Alignment of digermane in 15 GW/cm²

Treat digermane (SMILES [GeH3][GeH3]) as a rigid symmetric top with B = 2.057 GHz. A nonresonant laser of 15 GW/cm², polarized linearly, acts on its polarizability anisotropy of 3.5 Å³ (B3LYP/def2-SVPD). The coupling is 0.3163 GHz per Å³·GW/cm². In units of B, rounded, with constants dropped and nuclear spin ignored,

H = J² − 8.07 cos²θ,

where θ is the angle between axis and field. The angular momentum J has projection M = 0 on the field and K = 0 on the axis. Bound the lowest energy E in this sector, and its ⟨cos²θ⟩. All claims are about this model, not about experiment.

Bounds, including derived ones and the tabulated min U and max U, are rounded outwards (lower ones down, upper ones up). Slacks come from the printed numbers.

Put c = cos θ and write the state's θ dependence as f(c). Then H takes f to −(1 − c²)f″ + 2cf′ + (−8.07c²)f. Dropping the derivatives gives E ≥ −8.07, from c = −1. The field-free state f = 1 has ⟨c⟩ = 0 and ⟨c²⟩ = 1/3, so E ≤ −2.690.

For f = exp(∫W dc) the local energy is

U = −8.07c² + 2cW − (1 − c²)(W′ + W²),

and Barta's inequalities put E between its least and greatest values on [−1, 1]. The least is concave in W, so finding a good polynomial W is a convex problem.

W = 2.2c gives U = −2.2 − 6.31c² + 4.84c⁴, with minima −4.257 at c = ±0.81.

W = 2.97c − 0.895c³ gives U ≈ −2.97 − 5.2959c² + 9.6622c⁴ − 6.1173c⁶ + 0.801c⁸, with minima −3.921 at c = ±0.67 and −3.920 at c = ±1.

W = 3.4795c − 2.108c³ + 0.787c⁵ gives U ≈ −3.4795 − 3.41442c² + 12.30149c⁴ − 19.08097c⁶ + 13.23839c⁸ − 3.93736c¹⁰ + 0.61937c¹², with minima −3.8152 at c = ±0.52 and −3.8151 at c = ±0.92.

In the table, Ritz's upper bound uses a polynomial f of one degree more than W. Degree 25 gives E ≤ −3.77578300, which is 1.09 below the field-free state's energy. Slack is the distance from min U up to that bound, relative to 1.09. The moments are those of the dual optimum, an uncertified distribution on the lowest points of U.

degree of W | min U | slack | max U | Ritz | ⟨c²⟩ | time
1 | −4.26 | 44% | −2.2 | −3.740 | 0.660 | 30 ms
3 | −3.93 | 14% | −2.97 | −3.77559 | 0.625 | 50 ms
5 | −3.816 | 3.7% | −3.47 | −3.77578275 | 0.610 | 80 ms
7 | −3.788 | 1.1% | −3.677 | −3.77578300 | 0.603 | 100 ms
9 | −3.7787 | 0.27% | −3.751 | −3.77578300 | 0.600 | 200 ms
11 | −3.77656 | 0.071% | −3.7697 | −3.77578300 | 0.599 | 200 ms

The state of degree 25 has ⟨c²⟩ = 0.598. Altogether −3.77656 ≤ E ≤ −3.77578300, or about −7.767 GHz for digermane. Ritz's bound is at least as close as Barta's in every row.

E is concave in the coupling x = 8.07 of cos²θ, with slope −⟨cos²θ⟩. Lower bounds on either side (each from its own W), with the Ritz bound at x (rounded up), therefore enclose the slope. W of degree 1 gives E ≥ 0.5 at x = −1.93 and E ≥ −11.5 at 18.07, so (0.5 + 3.7)/10 ≤ ⟨cos²θ⟩ ≤ (−3.7 + 11.5)/10, or 0.42 ≤ ⟨cos²θ⟩ ≤ 0.78. W of degree 3 gives E ≥ −2.18 at x = 5.07 and E ≥ −5.9 at 11.07, so (−2.18 + 3.77)/3 ≤ ⟨cos²θ⟩ ≤ (−3.77 + 5.9)/3, or 0.53 ≤ ⟨cos²θ⟩ ≤ 0.71. W of degree 11 gives E ≥ −3.5983 at x = 7.77 and E ≥ −3.9574 at 8.37, so (−3.5983 + 3.7757)/0.3 ≤ ⟨cos²θ⟩ ≤ (−3.7757 + 3.9574)/0.3, or 0.591 ≤ ⟨cos²θ⟩ ≤ 0.606.

Gaps and ratios use the printed bounds unless stated. Intermediate decimals and uncertified values are each rounded from full precision. The final lower bound is the table's at degree 11.